Critical couplings of the finite-range well 1 − √r, from Birman–Schwinger traces

In the continuum in three dimensions, H = −∇² − g v(r) (ħ = 1, mass ½), with v(r) = 1 − √r for r < 1 and v = 0 beyond. Bound states with ℓ = 3 appear at couplings g₁ < g₂ < …. Bound the first two from the sums Tₙ = Σⱼ gⱼ⁻ⁿ, then repeat for ℓ = 4 and for ℓ = 5.

Bounds are rounded outwards (lower ones down, upper ones up). Percentages come from the printed numbers.

At zero energy the radial function is r³f, with f″ + 8f′/r = −g v f and f(0) = 1. It joins 1/r⁴ at r = 1 when the Jost function D(g) = f(1) + f′(1)/7 vanishes. In f = Σ(−g)ⁿfₙ, with f₀ = 1, the step from v fₙ to fₙ₊₁ turns r^p into r^(p+2)/((p + 2)(p + 9)). With D = Σ(−g)ⁿdₙ, so that dₙ₊₁ = ∫₀¹ r v fₙ dr/7:

v f₀ = 1 − √r
f₁ = r²/18 − 4r^(5/2)/95
d₁ = 1/14 − 2/35 = 1/70 ≈ 0.01428571
v f₁ = r²/18 − 167r^(5/2)/1710 + 4r³/95
f₂ = r⁴/792 − 334r^(9/2)/176985 + r⁵/1425
d₂ = 1/504 − 167/53865 + 4/3325 = 187/2154600 ≈ 0.00008679105
d₃ ≈ 3.046869×10⁻⁷, d₄ ≈ 7.062129×10⁻¹⁰, d₅ ≈ 1.167682×10⁻¹², d₆ ≈ 1.450096×10⁻¹⁵

Decimals are shown rounded, and later steps use unrounded values. D is the determinant Π(1 − g/gⱼ) of a positive kernel, so T₁ = d₁, T₂ = d₁T₁ − 2d₂, and so on by Newton's identities:

T₂ = 1/4900 − 187/1077300 = 23/754110 ≈ 0.00003049953
T₃ = 23/52787700 − 187/150822000 + 151141/165351186000 = 106/964548585 ≈ 1.098960×10⁻⁷
T₄ ≈ 1.56994239×10⁻⁹ − 2.64708622×10⁻⁹ + 4.35266940×10⁻⁹ − 2.82485163×10⁻⁹ ≈ 4.506739×10⁻¹⁰
T₅ ≈ 1.942671×10⁻¹², T₆ ≈ 8.563262×10⁻¹⁵

Positivity means Tₙ^(−1/n) < g₁ < Tₙ₋₁/Tₙ. By Bonferroni's inequalities, the first zero of D cut off at order n is a lower bound for odd n and an upper one for even n. A validated node count gives 221.945 < g₁ < 221.946, and brackets give each printed bound's relative error, from the middle of that interval.

n | Tₙ^(−1/n) | Tₙ₋₁/Tₙ | zero at order n
1 | 70 (68%) | none | 70 (68%)
2 | 181 (18%) | 469 (111%) | none
3 | 208 (6.3%) | 278 (25%) | 121 (45%)
4 | 217.0 (2.2%) | 244 (9.9%) | none
5 | 219.9 (0.92%) | 232 (4.5%) | 173 (22%)
6 | 221.08 (0.39%) | 226.9 (2.2%) | none

Four traces also define a 2×2 Ritz problem, (T₁ − gT₂)(T₃ − gT₄) = (T₂ − gT₃)², or g² − 1850.131g + 383475.4 = 0. Its roots G₁ ≈ 237.846 and G₂ ≈ 1612.3 give g₁ ≤ 238, 1.4 times closer than T₃/T₄, and g₂ ≤ 1613. Taking G₂⁻⁴ ≈ 1.48×10⁻¹³ out of T₄ raises that trace's bound from 217.037 to g₁ ≥ 217.055, which removes 0.37% of its error. Taking G₁⁻³ ≈ 7.4321×10⁻⁸ out of T₃ gives g₂ ≥ 304, which is 27% below the node count's g₂ ≈ 418.54.

For ℓ = 4, the divisor is (p + 2)(p + 11) and D = f(1) + f′(1)/9:
v f₀ = 1 − √r
f₁ = r²/22 − 4r^(5/2)/115
d₁ = 1/18 − 2/45 = 1/90 ≈ 0.01111111
v f₁ = r²/22 − 203r^(5/2)/2530 + 4r³/115
f₂ = r⁴/1144 − 406r^(9/2)/307395 + 2r⁵/4025
d₂ = 1/792 − 203/102465 + 4/5175 = 223/4098600 ≈ 0.00005440882
d₃ ≈ 1.583384×10⁻⁷, d₄ ≈ 3.111328×10⁻¹⁰
T₂ = 1/8100 − 223/2049300 = 1/68310 ≈ 0.00001463915
T₃ = 1/6147900 − 223/368874000 + 1451003/3054645594000 = 1/30184245 ≈ 3.312987×10⁻⁸
T₄ ≈ 3.6810963×10⁻¹⁰ − 7.9649865×10⁻¹⁰ + 1.75931545×10⁻⁹ − 1.24453113×10⁻⁹ ≈ 8.639530×10⁻¹¹
Then g² − 2841.229g + 920077.9 = 0, so 328 ≤ g₁ ≤ 373 and, from T₃, 416 ≤ g₂ ≤ 2469.

For ℓ = 5, the divisor is (p + 2)(p + 13) and D = f(1) + f′(1)/11:
v f₀ = 1 − √r
f₁ = r²/26 − 4r^(5/2)/135
d₁ = 1/22 − 2/55 = 1/110 ≈ 0.009090909
v f₁ = r²/26 − 239r^(5/2)/3510 + 4r³/135
f₂ = r⁴/1560 − 478r^(9/2)/489645 + r⁵/2700
d₂ = 1/1144 − 239/173745 + 4/7425 = 259/6949800 ≈ 0.00003726726
d₃ ≈ 9.254090×10⁻⁸, d₄ ≈ 1.576542×10⁻¹⁰
T₂ = 1/12100 − 259/3474900 = 31/3822390 ≈ 8.110109×10⁻⁶
T₃ = 31/420462900 − 259/764478000 + 18143/65351286000 = 331/26358352020 ≈ 1.255769×10⁻⁸
T₄ ≈ 1.1416081×10⁻¹⁰ − 3.0224154×10⁻¹⁰ + 8.4128089×10⁻¹⁰ − 6.3061697×10⁻¹⁰ ≈ 2.258319×10⁻¹¹
Then g² − 4064.077g + 1900764 = 0, so 458 ≤ g₁ ≤ 540 and, from T₄, 552 ≤ g₂ ≤ 3525.

In these two cases node counts give g₁ ≈ 339.79 and 481.81, and g₂ ≈ 575.97 and 757.39, so g₂/g₁ goes from 1.89 to 1.70 and 1.57. Bargmann's 1/T₁ now falls short of g₁ by 74% and 77%, and T₂^(−1/2) by 23% and 27%. These intervals don't order the second ℓ = 3 level and the first ℓ = 5 level, which the node count puts at g ≈ 418.54 and 481.81.